Certified correlations of the spin-½ Heisenberg chain of corner-sharing pentagons

Each cell n ∈ ℤ has spins aₙ, bₙ, cₙ and dₙ of length ½ (ħ = 1), and

H = Σₙ [aₙ·bₙ + bₙ·dₙ + dₙ·aₙ₊₁ + aₙ·cₙ + cₙ·aₙ₊₁].

Bound the mean of O = bₙ·dₙ, averaged over n, in every ground state, and then other correlations.

Bounds, including those on probabilities, are rounded outwards (lower ones down, upper ones up). Widths and probabilities come from the printed bounds.

The spectrum of O runs from −0.75 to 0.25. A matrix-product state of bond dimension χ = 48 has energy at most U = −1.7614 per cell. A ground state of H is a trial state for H + tΣₙO, so if that operator's energy is at least L(t), then t⟨O⟩ ≥ L(t) − U.

For t = −0.5, that operator is the sum of the translates of

K = 0.473 a₁·b₁ + 0.527 a₂·b₂ + 0.5 b₁·d₁ + d₁·a₂ + 0.45 a₁·c₁ + 0.55 a₂·c₂ + c₁·a₂.

The sectors of K begin at −1.5944 for total spin ½, −1.5942 for 3/2, −0.896 for 5/2 and 1.125 for 7/2. So ⟨O⟩ ≤ (−1.595 + 1.7614)/(−0.5) ≤ −0.332.

Averaged over translations, any state's density matrix on the consecutive sites a₁, b₁, c₁, d₁, a₂, b₂, c₂, d₂, a₃, b₃, c₃ (written a₁…c₃) has equal marginals on its first and last seven spins. Minimizing the energy over all such matrices, at round values of t picked with hindsight from the optimization below, gives:

t | L(t) | ⟨O⟩
−1 | −1.469 | ≤ −0.292
−0.5 | −1.480 | ≤ −0.562
−0.2 | −1.6502 | ≤ −0.556
1 | −2.510 | ≥ −0.749
2 | −3.244 | ≥ −0.742
5 | −5.470 | ≥ −0.742

With t optimized for each side, and shown rounded, the interval closes as follows. Each row rests on separate certificates, which are not printed. Widths are fractions of the operator's spectral range.

best cluster tried of each length, by L(0) | L(0) | best t (lower, upper) | ⟨O⟩ | width | time
a₁…a₂ | −1.869 | 41, −1.296 | −0.75 to 0.163 | 91% | 0.2 s
a₁…b₂ | −1.869 | 41, −0.694 | −0.75 to −0.046 | 70% | 0.05 s
a₁…c₂ | −1.848 | 40, −0.548 | −0.75 to −0.469 | 28% | 0.07 s
a₁…d₂ | −1.838 | 39, −0.497 | −0.75 to −0.502 | 25% | 0.1 s
c₁…c₃ | −1.800 | 3.0, −0.408 | −0.741 to −0.531 | 21% | 0.2 s
b₁…c₃ | −1.793 | 2.7, −0.354 | −0.741 to −0.559 | 18% | 0.5 s
a₁…c₃ | −1.790 | 2.7, −0.328 | −0.741 to −0.588 | 15% | 2 s

Without any U, a₁…c₃ allows −0.75 to 0.25; with U = −0.954 (χ = 1), −0.75 to 0.25; with U = −1.449 (χ = 2), −0.75 to −0.051; with U = −1.727 (χ = 4), −0.748 to −0.499.

The same method bounds other means. The last two columns, from the density matrix that gives L(0) and from the trial state, are uncertified.

operator | spectral range | proved on a₁…c₃ | width | at L(0) | trial state
aₙ·bₙ | 1 | −0.262 to 0.012 | 27% | −0.111 | −0.125
bₙ·dₙ | 1 | −0.741 to −0.588 | 15% | −0.706 | −0.688
dₙ·aₙ₊₁ | 1 | −0.265 to 0.012 | 28% | −0.111 | −0.147
aₙ·cₙ | 1 | −0.640 to −0.149 | 49% | −0.431 | −0.493
cₙ·aₙ₊₁ | 1 | −0.640 to −0.147 | 49% | −0.430 | −0.308
bₙ·cₙ | 1 | −0.192 to 0.135 | 33% | −0.016 | 0.030
cₙ·dₙ | 1 | −0.192 to 0.134 | 33% | −0.017 | −0.056
dₙ·bₙ₊₁ | 1 | −0.079 to 0.125 | 20% | 0.032 | 0.029
aₙ·dₙ | 1 | −0.003 to 0.182 | 19% | 0.100 | 0.102

These averages over n have consequences. The spins bₙ and dₙ are entangled for at least some n, as −0.588 < −0.25, the limit for separable states, and form a singlet with mean probability 83.8 to 99.1%. The signs of ⟨aₙ·bₙ⟩, ⟨dₙ·aₙ₊₁⟩, ⟨bₙ·cₙ⟩, ⟨cₙ·dₙ⟩, ⟨dₙ·bₙ₊₁⟩ and ⟨aₙ·dₙ⟩ stay open.